Is there a bond in the 13qσ state of BH⁵⁺?

An electron in ℝ³ has H = −½Δ − 5/r_A − 1/r_B in atomic units, with A and B fixed R apart. In ξ = (r_A+r_B)/R and η = (r_B−r_A)/R, the level that becomes 13q in the united atom, 13qσ, has axial angular momentum m = 0, no node in ξ and 12 nodes in η. With its energy E(R), does W = E + 5/R have a well, or dip under its limit at infinite R?

Bounds are rounded outwards (lower ones down, upper ones up), with the well's depth rounded down and distances after "good to" up. The percentage comes from the printed numbers.

The levels 1sσ, 2pσ, … differ only in η nodes and never cross. At large R the first 12 go to A's n = 1 to 10 and B's n = 1 to 2, so 13qσ ends at −25/242 on A, with n = 11 and parabolic numbers n₁ = 0, n₂ = 10. There W ≈ −0.1033 + 4/R − 33/R² − 5808/(5R³) (uncertified), which repels at long range through the charges 1 and 4 of the fragments.

With E = −2p²/R², 2r_Ar_B(H−E) is the sum of X = −∂(ξ²−1)∂ + p²(ξ²−1) − 6Rξ on ξ > 1 and Y = −∂(1−η²)∂ + p²(1−η²) − 4Rη on |η| < 1. X's lowest eigenvalue α and Y's 13th β grow with p and cancel at the level, so 13qσ lies above a trial energy exactly when α + β > 0 there. On Laguerre and Legendre series, X and Y are diagonal plus a sum of squares. Dropping the squares beyond a cut gives exact floors under α and β, and zeroing the coefficients beyond it gives ceilings.
An uncertified scan of the curve suggests three distances, and their energies the trial value W = −0.067, where p² = 2.5R + 0.0335R²:
R = 40, p² ≈ 153.60: α ≥ −227 and β ≥ 253, so α + β ≥ 26.
R = 60, p² ≈ 270.60: α ≤ −339 and β ≤ 338, so α + β ≤ −1.
R = 80, p² ≈ 414.40: α ≥ −452 and β ≥ 455, so α + β ≥ 3.
So W is under −0.067 at 60 but above it at 40 and 80, and has a minimum between. Shorter cuts at N Laguerre and L Legendre terms show how many that takes:
N | L | W(40) ≥ | W(60) ≤ | W(80) ≥ | well? | time
2 | 18 | −0.1052 | −0.0463 | −0.5628 | undecided | 10 ms
3 | 20 | −0.0352 | −0.0564 | −0.3745 | undecided | 9 ms
3 | 23 | −0.0319 | −0.0651 | −0.1554 | undecided | 10 ms
3 | 26 | −0.0317 | −0.0679 | −0.1127 | undecided | 10 ms
4 | 29 | −0.0195 | −0.0682 | −0.0659 | yes | 10 ms
4 | 32 | −0.0195 | −0.0682 | −0.0650 | yes | 10 ms

Closer triples narrow it. W(64) is at least 0.00033 under W(62) and 0.00012 under W(66). W(64.4) is at least 1.2×10⁻⁶ under W(64.2) and 3.1×10⁻⁶ under W(64.6). W(64.36) is at least 1.2×10⁻⁸ under W(64.34) and 3.1×10⁻⁸ under W(64.38). So a minimum lies within 0.02 of 64.36, where W ≤ −0.0694.

Here are more enclosures along 13qσ. The kinetic energy T, and W's slope, which the virial theorem gives as −(W+T)/R from unrounded values, are uncertified.
R | E | W + 25/242 | T | slope
39 | [−0.1418, −0.1417] | [0.0897, 0.0899] | 0.238 | −0.0058
51 | [−0.1556, −0.1555] | [0.0457, 0.0459] | 0.157 | −0.0019
64 | [−0.1476, −0.1475] | [0.0338, 0.0340] | 0.0720 | −4.1×10⁻⁵
82.9 | [−0.1249, −0.1248] | [0.0387, 0.0389] | 0.0650 | −6.3×10⁻⁶
100 | [−0.1186, −0.1185] | [0.0347, 0.0349] | 0.0944 | −0.00026
160 | [−0.1113, −0.1112] | [0.0232, 0.0234] | 0.101 | −0.00013

To cover the gaps between these points, note that the product RE falls as R grows, with slope −T. So a floor under E at R keeps W ≥ −0.074 inwards as far as (RE + 5)/(−0.074):
E(82.9) ≥ −0.1249 gives RW ≥ −5.35421, good to 73.
E(73) ≥ −0.1357 gives RW ≥ −4.9061, good to 66.3.
E(66.3) ≥ −0.1447 gives RW ≥ −4.59361, good to 62.1.
E(62.1) ≥ −0.1497 gives RW ≥ −4.29637, good to 58.1.
E(58.1) ≥ −0.153 gives RW ≥ −3.8893, good to 52.6.
E(52.6) ≥ −0.156 gives RW ≥ −3.2056, good to 43.4.
E(43.4) ≥ −0.151 gives RW ≥ −1.5534, good to 21.
E(21) ≥ −0.112 gives RW ≥ 2.648, good to 0.
That is 8 steps. W ≥ −0.0702 takes 19 steps (0.2 s). W ≥ −0.06955 takes 43 steps (0.6 s).

So the least W for R ≤ 82.9 is in [−0.06955, −0.0694], a gap of 3.1% of the depth 0.00489 that comes next. Leaving the well outwards costs at least 0.00489 hartree, as W(82.9) ≥ −0.06451. Its bottom is at least 0.033 above −25/242, so this well is only metastable.